LiHe₃⁸⁺ as a kite, lowest π state: a lower bound from the local energy, built term by term

An electron moves around these fixed nuclei, with positions (x, y, z) in bohr:
  1: charge 3 at (0.79, 0, 0)
  2: charge 2 at (−1.37, 0, 0)
  3: charge 2 at (−0.65, 0.72, 0)
  4: charge 2 at (−0.65, −0.72, 0)
E is the lowest level that is odd in z. In atomic units, without the constant repulsion between the nuclei, H = −∇²/2 + V, where V is the sum over the nuclei of −(charge)/(distance from the nucleus). The lowest such state is χ = z times a positive function, as it has no nodes beyond those that its symmetry forces. Since ∇²χ = 0, ∇²(χf) = χΔf, where Δf = ∇²f + 2∇χ·∇f/χ.
A variational calculation with many Gaussians gives E ≈ −4.834 (computed). The task is to prove a lower bound without a basis set.

Terms that are alike share a coefficient, and are written as sums:
  Σ is over all the nuclei
  Σ_A is over nucleus 1
  Σ_B is over nucleus 2
  Σ_C is over nuclei 3 and 4
  Σ_K is over the pairs (2, 3) and (2, 4), 1.0 apart
  Σ_L is over the pair (3, 4), 1.4 apart
  Σ_M is over the pairs (1, 3) and (1, 4), 1.6 apart
  Σ_N is over the pair (1, 2), 2.2 apart
  Σ_T is over the triple (2, 3, 4)
  Σ_U is over the triple (1, 3, 4)
Inside a sum, a, b and d are the electron's distances from the first, second and third nucleus. So |∇a| = 1 and Δa = 4/a, and c = ∇a·∇b is the cosine of the angle between the directions to the two nuclei. Also r² = x² + y² + z².

The local energy of φ = χ exp(−S) is
  W = Hφ/φ = V + ΔS/2 − |∇S|²/2.
For any state ψ of this symmetry, integration by parts gives ⟨ψ|H − W|ψ⟩ = ∫|∇ψ − ψ∇φ/φ|²/2 ≥ 0, so E ≥ inf W (Barta's inequality). Here S must be finite inside the region. It may have cusps, but no kink across a surface, which would add a delta function to W. W is concave in the coefficients of S, so optimizing them is a convex problem with one constraint for each configuration, and only a few constraints are active. Adding a multiple of f to S changes W at the rate Δf/2 − ∇S·∇f. It can raise the best bound by at most its coefficient times the sum of these rates, weighted by the active constraints' Lagrange multipliers. Limits are for ε → 0⁺. Where W diverges, the constraint is that its leading coefficient is not negative, and the rates are those of that coefficient. The rates use the printed coefficients. Multipliers and optimized values are only computed. The multipliers add up to 1, apart from those where W diverges, and negligible ones are left out. “Proved” means that W ≥ the bound was verified for all configurations by interval arithmetic on boxes, with 1/r as a coordinate far away, and with each pole bounded through its coefficient. Proved bounds are rounded down, and the gaps and their percentages come from the bounds and E as printed.

Start with S = α Σ_A(a) + β Σ_B(a) + γ Σ_C(a), a product of orbitals on all the nuclei. W's poles at the nuclei must not be negative, so α ≥ 3/2, β ≥ 1 and γ ≥ 1. But far away all the ∇a are parallel, so |∇S|² tends to at least 81/4, and the best bound is only −81/8. S needs each cusp only near its own nucleus.

Each new term comes from a scan of simple ones, with additive constants sized from the variational calculation. Every candidate in turn is added, with all the coefficients roughly optimized, and one is picked by how close its bound comes to the computed E, with a penalty for a long formula. The other candidates shown are sampled afterwards, favouring those that gain, but leaving out any that beat it or nearly tie. Pairs of the candidates shown are tried too, though some may be skipped. A pair is kept only if it looks clearly better than those tried that include the term picked and have no tiny coefficient. The search also tries dropping a term that it added earlier, or changing any additive constant in it. These tries are reported only when they are adopted.

Round 1. About 340 candidates are tried for a term δf, including these:
  f = Σ_K(ln(0.3 + ab)), Δf = Σ_K(4a/(b(0.3 + ab)) + 4b/(a(0.3 + ab)) + 2c/(0.3 + ab) − a²/(0.3 + ab)² − b²/(0.3 + ab)² − 2abc/(0.3 + ab)²).
  f = ln(Σ_A(exp(−1.2a)) + 0.7 Σ_B(exp(−1.2a)) + Σ_C(exp(−1.2a))).
  f = ln(Σ(1/(5 + a²))), for which, with m for the sum, ∇m = Σ((−2a/(5 + a²)²)∇a), Δm = Σ(8a²/(5 + a²)³ − 10/(5 + a²)²) and Δf = Δm/m − |∇m|²/m².
  f = Σ_K(1/(a² + b²)), Δf = Σ_K(−20/(a² + b²)² + 8a²/(a² + b²)³ + 8b²/(a² + b²)³ + 16abc/(a² + b²)³).
  f = Σ_U(ln(a + b + d)).
  f = Σ_C(√(3 + a²)), Δf = Σ_C(5/√(3 + a²) − a²/((3 + a²)√(3 + a²))).
With all the coefficients optimized again:
  f | best δ | bound
  Σ_K(ln(0.3 + ab)) | 1.1 | −6.81
  ln(Σ_A(exp(−1.2a)) + 0.7 Σ_B(exp(−1.2a)) + Σ_C(exp(−1.2a))) | −1.2 | −4.94
  ln(Σ(1/(5 + a²))) | no gain (meaning under about 1% of what is left to gain)
  Σ_K(1/(a² + b²)) | no gain
  Σ_U(ln(a + b + d)) | 2.5 | −8.55
  Σ_C(√(3 + a²)) | −3.8 | −5.87
Keep ln(Σ_A(exp(−1.2a)) + 0.7 Σ_B(exp(−1.2a)) + Σ_C(exp(−1.2a))), so that S = α Σ_A(a) + β Σ_B(a) + γ Σ_C(a) + δ ln(Σ_A(exp(−1.2a)) + 0.7 Σ_B(exp(−1.2a)) + Σ_C(exp(−1.2a))).
With δ = −1.2, γ = 0.08, β = 0.567 and α = 0.56, E ≥ −4.95 is proved, which leaves a gap of 0.12 to the computed E.
At the optimum, the active constraints are:
  (1) (−0.7, 0, 0.9), 1.1 from nucleus 2: multiplier 0.8
  (2) (1.43, 0, 0), 0.64 from nucleus 1: multiplier 0.12
  (3) (−0.97, 1.05, 0), 0.46 from nucleus 3: multiplier 0.08

Round 2. About 300 candidates are tried for a term ηf, including these:
  f = Σ_K(a/(a + b)), Δf = Σ_K(4/(a(a + b)) − 2(3 + c)/(a + b)² − 4a/(b(a + b)²) + 4a(1 + c)/(a + b)³).
  f = ln(Σ(1/(2 + a)²)), for which, with m for the sum, ∇m = Σ((−2/(2 + a)³)∇a), Δm = Σ(6/(2 + a)⁴ − 8/(a(2 + a)³)) and Δf = Δm/m − |∇m|²/m².
  f = Σ_L(1/(a + b)), Δf = Σ_L(−4/(a(a + b)²) − 4/(b(a + b)²) + 4(1 + c)/(a + b)³).
  f = Σ_B(ln(3 + a²)), Δf = Σ_B(10/(3 + a²) − 4a²/(3 + a²)²).
  f = Σ_A(1/(1 + a²)), Δf = Σ_A(8a²/(1 + a²)³ − 10/(1 + a²)²).
  f = Σ_A(1/(3 + a²)), Δf = Σ_A(8a²/(3 + a²)³ − 10/(3 + a²)²).
One more from the sample is left out, because its weighted sum of rates is unreliable.
With all the coefficients optimized again:
  f | rates at (1), (2), (3) | weighted sum | best η | bound
  Σ_K(a/(a + b)) | 0.0485, 0.0370, −0.562 | −0.0017 | no gain
  ln(Σ(1/(2 + a)²)) | 0.053, 0.37, −0.42 | 0.053 | 0.66 | −4.918
  Σ_L(1/(a + b)) | 0.12, 0.21, 0.11 | 0.13 | 0.074 | −4.936
  Σ_B(ln(3 + a²)) | 0.27, −1.1, 0.20 | 0.1 | 0.54 | −4.905
  Σ_A(1/(1 + a²)) | 0.13, −0.19, 0.22 | 0.099 | 0.22 | −4.932
  Σ_A(1/(3 + a²)) | 0.029, −0.091, 0.10 | 0.020 | 0.60 | −4.936
Keep Σ_B(ln(3 + a²)), so that S = α Σ_A(a) + β Σ_B(a) + γ Σ_C(a) + δ ln(Σ_A(exp(−1.2a)) + 0.7 Σ_B(exp(−1.2a)) + Σ_C(exp(−1.2a))) + η Σ_B(ln(3 + a²)).
With η = 0.54, δ = −1.202, γ = 0.074, β = 0.267 and α = 0.56, E ≥ −4.907 is proved, which leaves a gap of 0.073.
At the optimum, the active constraints are:
  (1) (−0.45, 0, 1.01), 1.3 from nuclei 3 and 4: multiplier 0.832
  (2) (−0.9, 1.04, 0), 0.41 from nucleus 3: multiplier 0.1
  (3) (1.4, 0, 0), 0.61 from nucleus 1: multiplier 0.06
  (4) (−1.49, 0, 0), 0.12 from nucleus 2: multiplier 0.008

Round 3. About 290 candidates are tried for a term ζf, including these:
  f = ln(Σ_A(exp(−0.8a)) + Σ_B(exp(−0.8a)) + 0.03 Σ_C(exp(−0.8a))).
  f = Σ_L(ln(a² + b²)), Δf = Σ_L(20/(a² + b²) − 4a²/(a² + b²)² − 4b²/(a² + b²)² − 8abc/(a² + b²)²).
  f = Σ_M(ln(a + b)), Δf = Σ_M(4/(a(a + b)) + 4/(b(a + b)) − 2(1 + c)/(a + b)²).
  f = ln(Σ_A(exp(−1.5a)) + Σ_B(exp(−1.5a)) + 0.03 Σ_C(exp(−1.5a))).
  f = y²/(1 + r²)², Δf = 2/(1 + r²)² − 36y²/(1 + r²)³ + 24r²y²/(1 + r²)⁴.
  f = Σ_T(abd/(a + b + d)³).
  f = Σ_K(a/(a + b)).
With all the coefficients optimized again:
  f | rates at (1), (2), (3), (4) | weighted sum | best ζ | bound
  ln(Σ_A(exp(−0.8a)) + Σ_B(exp(−0.8a)) + 0.03 Σ_C(exp(−0.8a))) | 0.17, 0.17, −0.16, −9.4 | 0.074 | 0.18 | −4.901
  Σ_L(ln(a² + b²)) | −0.24, −0.71, −1.6, 0.025 | −0.37 | −0.0040 | −4.904
  Σ_M(ln(a + b)) | −0.32, −0.17, −1.2, −1.1 | −0.36 | −0.068 | −4.888
  ln(Σ_A(exp(−1.5a)) + Σ_B(exp(−1.5a)) + 0.03 Σ_C(exp(−1.5a))) | 0.58, 0.13, −0.75, −20 | 0.29 | 0.085 | −4.895
  y²/(1 + r²)² | 0.20, −0.32, 0.11, 0.096 | 0.14 | 0.059 | −4.897
  Σ_T(abd/(a + b + d)³) | −0.0093, 0.064, −0.0013, 1.0 | 0.0066 | no gain
  Σ_K(a/(a + b)) | 0.0084, −0.84, 0.035, 19 | 0.077 | 0.036 | −4.904
Keep Σ_M(ln(a + b)), so that S = α Σ_A(a) + β Σ_B(a) + γ Σ_C(a) + δ ln(Σ_A(exp(−1.2a)) + 0.7 Σ_B(exp(−1.2a)) + Σ_C(exp(−1.2a))) + η Σ_B(ln(3 + a²)) + ζ Σ_M(ln(a + b)).
With ζ = −0.07, η = 0.5, δ = −1.21, γ = 0.11, β = 0.276 and α = 0.6, E ≥ −4.891 is proved, which leaves a gap of 0.057.

Round 4. About 290 candidates are tried for a term κf, including these:
  f = Σ_K(ln(a² + b²)), Δf = Σ_K(20/(a² + b²) − 4a²/(a² + b²)² − 4b²/(a² + b²)² − 8abc/(a² + b²)²).
  f = Σ_M(1/(a + b)), Δf = Σ_M(−4/(a(a + b)²) − 4/(b(a + b)²) + 4(1 + c)/(a + b)³).
  f = ln(Σ_A(exp(−2a)) + 0.2 Σ_B(exp(−2a)) + Σ_C(exp(−2a))).
  f = (x³ − 3xy²)/(0.3 + r²)², Δf = −44x³/(0.3 + r²)³ + 132xy²/(0.3 + r²)³ + 24r²x³/(0.3 + r²)⁴ − 72r²xy²/(0.3 + r²)⁴.
  f = Σ_N((a − b)⁴), Δf = Σ_N(16(a − b)³/a − 16(a − b)³/b + 24(1 − c)(a − b)²).
With all the coefficients optimized again:
  f | best κ | bound
  Σ_K(ln(a² + b²)) | 0.0061 | −4.885
  Σ_M(1/(a + b)) | no gain
  ln(Σ_A(exp(−2a)) + 0.2 Σ_B(exp(−2a)) + Σ_C(exp(−2a))) | 0.18 | −4.873
  (x³ − 3xy²)/(0.3 + r²)² | 0.0033 | −4.882
  Σ_N((a − b)⁴) | −0.0014 | −4.870
Keep Σ_N((a − b)⁴), so that S = α Σ_A(a) + β Σ_B(a) + γ Σ_C(a) + δ ln(Σ_A(exp(−1.2a)) + 0.7 Σ_B(exp(−1.2a)) + Σ_C(exp(−1.2a))) + η Σ_B(ln(3 + a²)) + ζ Σ_M(ln(a + b)) + κ Σ_N((a − b)⁴).
With κ = −0.0014, ζ = −0.1, η = 0.46, δ = −1.17, γ = 0.183, β = 0.249 and α = 0.566, E ≥ −4.872 is proved, which leaves a gap of 0.038.
At the optimum, the active constraints with the largest multipliers are:
  (1) (−1.5, 1.2, 0), 0.98 from nucleus 3: multiplier 0.24
  (2) (0.7, 0.9, 0), 0.90 from nucleus 1: multiplier 0.25
  (3) (−0.9, 0, 1.1), 1.2 from nucleus 2: multiplier 0.16
  (4) (−0.16, 0, 1.03), 1.3 from nuclei 3 and 4: multiplier 0.16

Round 5. About 270 candidates are tried for a term νf, including these:
  f = z²/√(0.3 + r²), Δf = −9z²/((0.3 + r²)√(0.3 + r²)) + 3r²z²/((0.3 + r²)²√(0.3 + r²)) + 6/√(0.3 + r²).
  f = ln(Σ_A(exp(−2a)) + Σ_B(exp(−2a)) + 2 Σ_C(exp(−2a))).
  f = Σ_T(ln(a² + b² + d²)).
  f = z²/(3 + r²), Δf = 6/(3 + r²) − 18z²/(3 + r²)² + 8r²z²/(3 + r²)³.
  f = Σ_M((a − b)²/(a + b)²), Δf = Σ_M(8(a − b)/(a(a + b)²) − 8(a − b)/(b(a + b)²) + 4(1 − c)/(a + b)² − 8(a − b)²/(a(a + b)³) − 8(a − b)²/(b(a + b)³) + 12(1 + c)(a − b)²/(a + b)⁴).
  f = y²/(0.3 + r²)², Δf = 2/(0.3 + r²)² − 36y²/(0.3 + r²)³ + 24r²y²/(0.3 + r²)⁴.
With all the coefficients optimized again:
  f | best ν | bound
  z²/√(0.3 + r²) | 0.0090 | −4.864
  ln(Σ_A(exp(−2a)) + Σ_B(exp(−2a)) + 2 Σ_C(exp(−2a))) | 0.094 | −4.861
  Σ_T(ln(a² + b² + d²)) | 0.0066 | −4.868
  z²/(3 + r²) | 0.030 | −4.865
  Σ_M((a − b)²/(a + b)²) | no gain
  y²/(0.3 + r²)² | 0.0017 | −4.870
Keep ln(Σ_A(exp(−2a)) + Σ_B(exp(−2a)) + 2 Σ_C(exp(−2a))), so that S = α Σ_A(a) + β Σ_B(a) + γ Σ_C(a) + δ ln(Σ_A(exp(−1.2a)) + 0.7 Σ_B(exp(−1.2a)) + Σ_C(exp(−1.2a))) + η Σ_B(ln(3 + a²)) + ζ Σ_M(ln(a + b)) + κ Σ_N((a − b)⁴) + ν ln(Σ_A(exp(−2a)) + Σ_B(exp(−2a)) + 2 Σ_C(exp(−2a))).
With ν = 0.1, κ = −0.002, ζ = −0.1, η = 0.43, δ = −1.383, γ = 0.194, β = 0.221 and α = 0.515, E ≥ −4.863 is proved, which leaves a gap of 0.029.
At the optimum, the active constraints are:
  (1) (−0.17, 0.38, 0.89), 1.1 from nucleus 3: multiplier 0.33
  (2) (−1.2, 1.3, 0), 0.80 from nucleus 3: multiplier 0.28
  (3) (−0.8, 0, 1.1), 1.2 from nucleus 2: multiplier 0.2
  (4) (−0.2, 0.3, 0), 0.62 from nucleus 3: multiplier 0.1
  (5) (1, 0.6, 0), 0.64 from nucleus 1: multiplier 0.05
  (6) (−1.04, 0, 0.24), 0.41 from nucleus 2: multiplier 0.04

Round 6. About 250 candidates are tried for a term τf, including these:
  f = Σ_N(ln(a + b)), Δf = Σ_N(4/(a(a + b)) + 4/(b(a + b)) − 2(1 + c)/(a + b)²).
  f = x/(3 + r²)², Δf = 24r²x/(3 + r²)⁴ − 28x/(3 + r²)³.
  f = Σ_L(ln(1 + ab)), Δf = Σ_L(4a/(b(1 + ab)) + 4b/(a(1 + ab)) + 2c/(1 + ab) − a²/(1 + ab)² − b²/(1 + ab)² − 2abc/(1 + ab)²).
  f = ln(Σ(1/(2 + a)⁴)), for which, with m for the sum, ∇m = Σ((−4/(2 + a)⁵)∇a), Δm = Σ(20/(2 + a)⁶ − 16/(a(2 + a)⁵)) and Δf = Δm/m − |∇m|²/m².
  f = ln(Σ(1/(2 + a)²)).
The rates are left out, because not all their weighted sums are reliable.
With all the coefficients optimized again:
  f | best τ | bound
  Σ_N(ln(a + b)) | no gain
  x/(3 + r²)² | −0.13 | −4.8609
  Σ_L(ln(1 + ab)) | −0.057 | −4.8585
  ln(Σ(1/(2 + a)⁴)) | 0.054 | −4.8574
  ln(Σ(1/(2 + a)²)) | 0.23 | −4.8552
Keep ln(Σ(1/(2 + a)²)), so that S = α Σ_A(a) + β Σ_B(a) + γ Σ_C(a) + δ ln(Σ_A(exp(−1.2a)) + 0.7 Σ_B(exp(−1.2a)) + Σ_C(exp(−1.2a))) + η Σ_B(ln(3 + a²)) + ζ Σ_M(ln(a + b)) + κ Σ_N((a − b)⁴) + ν ln(Σ_A(exp(−2a)) + Σ_B(exp(−2a)) + 2 Σ_C(exp(−2a))) + τ ln(Σ(1/(2 + a)²)).
With τ = 0.23, ν = 0.1, κ = −0.0021, ζ = −0.08, η = 0.38, δ = −1.457, γ = 0.192, β = 0.277 and α = 0.517, E ≥ −4.857 is proved, which leaves a gap of 0.023.

In all, S = 0.517 Σ_A(a) + 0.277 Σ_B(a) + 0.192 Σ_C(a) − 1.457 ln(Σ_A(exp(−1.2a)) + 0.7 Σ_B(exp(−1.2a)) + Σ_C(exp(−1.2a))) + 0.38 Σ_B(ln(3 + a²)) − 0.08 Σ_M(ln(a + b)) − 0.0021 Σ_N((a − b)⁴) + 0.1 ln(Σ_A(exp(−2a)) + Σ_B(exp(−2a)) + 2 Σ_C(exp(−2a))) + 0.23 ln(Σ(1/(2 + a)²))
gives E ≥ −4.857. The gap is 0.48% of the binding energy, −E.